Moment hierarchy for the mixed-field Ising model on a bond-depleted pyrochlore lattice, J = (1, −0.5), g = 4, h = 2

Spins 1/2 with Pauli matrices X, Y, Z sit on an infinite pyrochlore lattice with 1/6 of its bonds removed. Its 3D cell has four sites (A1, A2, B1, B2), and B1(0,1,0) is B1 shifted by (0,1,0) cells. Each cell's ten bonds form two symmetry classes:
class 1, J₁ = 1: A1–B1, A1–B1(0,1,0), A1–B2, A1–B2(1,0,0), A2–B1, A2–B1(0,1,1), A2–B2, A2–B2(1,0,1) (making a connected net)
class 2, J₂ = −0.5: A1–A2, A1–A2(0,0,−1) (making chains)
H = Σ J ZᵢZⱼ − h Σ Xᵢ − g Σ Zᵢ counts each bond once, with g = 4 and h = 2. Bound the ground-state energy per site, e.

Bounds and proved ranges are rounded outwards (lower ends down, upper ends up). Gaps and percentages come from the printed numbers.

Let z₁, z₂ be the means of ⟨ZZ⟩ over each class, x(A), x(B) those of ⟨X⟩ over each letter's sites and m(A), m(B) those of ⟨Z⟩ over each letter's sites. Then e = 2z₁ − 0.25 z₂ − x(A) − x(B) − 2m(A) − 2m(B). Squares give a first bound. Products are symmetrized, so that anticommuting strings cancel, and a string outside H is bounded by ±1.
Call A1 site 0 and B1, B2, B1(0,1,0), B2(1,0,0), A2, A2(0,0,−1) sites 1 to 6, with T₁ = Z₀Z₁+Z₀Z₂+Z₀Z₃+Z₀Z₄, T₂ = Z₀Z₅+Z₀Z₆, T₃ = X₀ and T₄ = Z₀. For V = −1.58 − 0.19 T₁ + 0.15 T₂ + 0.98 T₃ + T₄,
  0 ≤ V² = 2.4964 + 0.6004 T₁ − 0.474 T₂ − 3.0968 T₃ − 3.16 T₄ + 0.0361 T₁² − 0.057 T₁T₂ − 0.3724 T₁T₃ − 0.38 T₁T₄ + 0.0225 T₂² + 0.294 T₂T₃ + 0.3 T₂T₄ + 0.9604 T₃² + 1.96 T₃T₄ + T₄².
On average T₁ = 4z₁, T₂ = 2z₂, T₃ = x(A), T₄ = m(A), T₁² ≤ 16, T₁T₂ ≥ −4 + 4z₁, T₁T₃ = 0, T₁T₄ = 4m(B), T₂² ≤ 4, T₂T₃ = 0, T₂T₄ = 2m(A), T₃² = 1, T₃T₄ = 0 and T₄² = 1, so 2.1736 z₁ − 0.948 z₂ − 3.0968 x(A) − 2.56 m(A) − 1.52 m(B) ≥ −5.3524.
Call B1 site 0 and A1, A2, A1(0,−1,0), A2(0,−1,−1) sites 1 to 4, with T₁ = Z₀Z₁+Z₀Z₂+Z₀Z₃+Z₀Z₄, T₂ = X₀ and T₃ = Z₀. For V = −1.17 − 0.23 T₁ + 0.71 T₂ + T₃,
  0 ≤ V² = 1.3689 + 0.5382 T₁ − 1.6614 T₂ − 2.34 T₃ + 0.0529 T₁² − 0.3266 T₁T₂ − 0.46 T₁T₃ + 0.5041 T₂² + 1.42 T₂T₃ + T₃².
On average T₁ = 4z₁, T₂ = x(B), T₃ = m(B), T₁² ≤ 12 + 4z₂, T₁T₂ = 0, T₁T₃ = 4m(A), T₂² = 1, T₂T₃ = 0 and T₃² = 1, so 2.1528 z₁ + 0.2116 z₂ − 1.6614 x(B) − 1.84 m(A) − 2.34 m(B) ≥ −3.5078.
Multiplying by 0.3229 and 0.603 and adding gives e ≥ −3.8435 + R, with the remainder R = 0.000007 z₁ − 0.07149 z₂ − 0.00005 x(A) + 0.00183 x(B) − 0.06386 m(A) − 0.09818 m(B) (rounded away from zero). Since z₁ ≥ −1, z₂ ≤ 1, x(A) ≤ 1, x(B) ≥ −1, m(A) ≤ 1 and m(B) ≤ 1, R ≥ −0.23542. So e ≥ −4.0790.

Any state bounds e from above. These repeat a unit along the given cell vectors, perhaps with commuting or disjoint gates on top, so that interval arithmetic can evaluate them on the infinite lattice.
optimized unit | repeated by | e ≤
four unentangled spins | (1,0,0) (0,1,0) (0,0,1) | −3.4581
four spins with 10 commuting gates exp(−iθSᶻSᶻ), one a bond, in local axes | (1,0,0) (0,1,0) (0,0,1) | −3.4904
one 16-site cluster | (1,1,2) (1,1,0) (1,−1,0) | −3.4791
one 16-site cluster joined by four 4-site gates | (1,1,0) (1,−1,0) (0,1,2) | −3.4945

The matrix ⟨P†Q⟩ over any list of operators is positive semidefinite in every state. A ground state averaged over symmetries keeps its energy, so entries can be equated under translations and 8 point operations, and many vanish or coincide by spin symmetries and time reversal. Optimizing over the remaining entries, or moments, is a semidefinite program, whose dual certificate is verified in interval arithmetic. Lists are centred on A1 and B1, with 1 included, and reach is the sum of an operator's sites' distances from the centre, in bonds. For example, with A1, B1, A2, B2 as sites 0 to 3, the matrix's real part includes
P \ Q | Z₀ | Z₁ | Z₂ | Z₃ | iY₀
Z₀ | 1 | z₁ | z₂ | z₁ | x(A)
Z₁ | z₁ | 1 | z₁ | ⟨Z₁Z₃⟩ | 0
Z₂ | z₂ | z₁ | 1 | z₁ | 0
Z₃ | z₁ | ⟨Z₁Z₃⟩ | z₁ | 1 | 0
iY₀ | x(A) | 0 | 0 | 0 | 1

rung | operators added (how many at each centre) | moments | e ≥ | relative gap to −3.4945 | seconds
1 | X, Y, Z to reach 1 (21+15); H's own bond strings to reach 1 (6+4) | 60 | −3.5200 | 0.73% | <0.1
2 | X, Y, Z to reach 2 (63+57); H's own bond strings to reach 3 (24+22) | 460 | −3.5042 | 0.28% | 0.2
3 | other Pauli strings on bonds to reach 2 (80+48) | 1313 | −3.4969 | 0.069% | 1
4 | X, Y, Z to reach 3 (177+147); H's own bond strings to reach 6 (106+84) | 3986 | −3.4960 | 0.043% | 23

Starting from rung 3's −3.4969, each group of operators is either dropped or extended by one shell, and the extensions' gains were used to choose rung 4:
operators | e ≥ if dropped | next reach (how many) | moments | e ≥ if extended
X, Y, Z | −3.5035 | 3 (177+147) | 2649 | −3.4962
H's own bond strings | −3.4973 | 4 (32+30) | 1456 | −3.4969
other Pauli strings on bonds | −3.5042 | not run | – | –
Dropping other Pauli strings on bonds costs most, 0.0073 or 304% of that rung's gap. Of the extensions that were run, that of X, Y, Z gains most, 0.0007 or 29% of that rung's gap.

Rung 4 raises the −4.0790 worked out above to −3.4960, with a separate certificate that isn't printed. So −3.4960 ≤ e ≤ −3.4945. Diagonalizing 16 sites with periods (1,1,1) (1,−1,1) (1,−1,−1) gives an uncertified −3.4965, which the lower bound rules out for the infinite lattice. Minimizing and maximizing a mean under rung 3 and e ≤ −3.4945 bounds it too.
symmetry-averaged mean | rung 4, uncertified | best trial state | proved range
z₁ | 0.181 | 0.184 | 0.116 to 0.237
z₂ | 0.702 | 0.708 | 0.630 to 0.758
x(A) | 0.531 | 0.525 | not run
x(B) | 0.940 | 0.944 | not run
m(A) | 0.824 | 0.832 | not run
m(B) | 0.281 | 0.277 | 0.201 to 0.366
ZZ on A1–A2(1,0,0) (2 steps) | 0.688 | not run | 0.609 to 0.752
ZZ on A1–B1(0,0,−1) (2 steps) | 0.224 | not run | 0.153 to 0.282
ZZ on A1–B1(1,0,0) (3 steps) | 0.226 | not run | 0.142 to 0.296
ZZ on A1–A1(1,0,1) (3 steps) | 0.685 | not run | not run
ZZ on A1–A1(1,−1,0) (4 steps) | 0.689 | not run | not run

At other values of g, rung 3 and a state with commuting gates, its repeating unit and angles chosen afresh for each row, give these bounds, beside some of the rung's uncertified means:
g | e ≥ | e ≤ | relative gap | m(A) | m(B) | ZZ on A1–A2(1,0,0)
1 | −2.7461 | −2.7436 | 0.091% | 0.81 | −0.69 | 0.84
2 | −2.8463 | −2.8437 | 0.091% | 0.89 | −0.60 | 0.85
3 | −3.0648 | −3.0596 | 0.17% | 0.88 | −0.26 | 0.81
5 | −4.1393 | −4.1374 | 0.046% | 0.83 | 0.61 | 0.69
6 | −4.9129 | −4.9125 | 0.0081% | 0.87 | 0.77 | 0.76
8 | −6.6684 | −6.6682 | 0.0030% | 0.93 | 0.90 | 0.87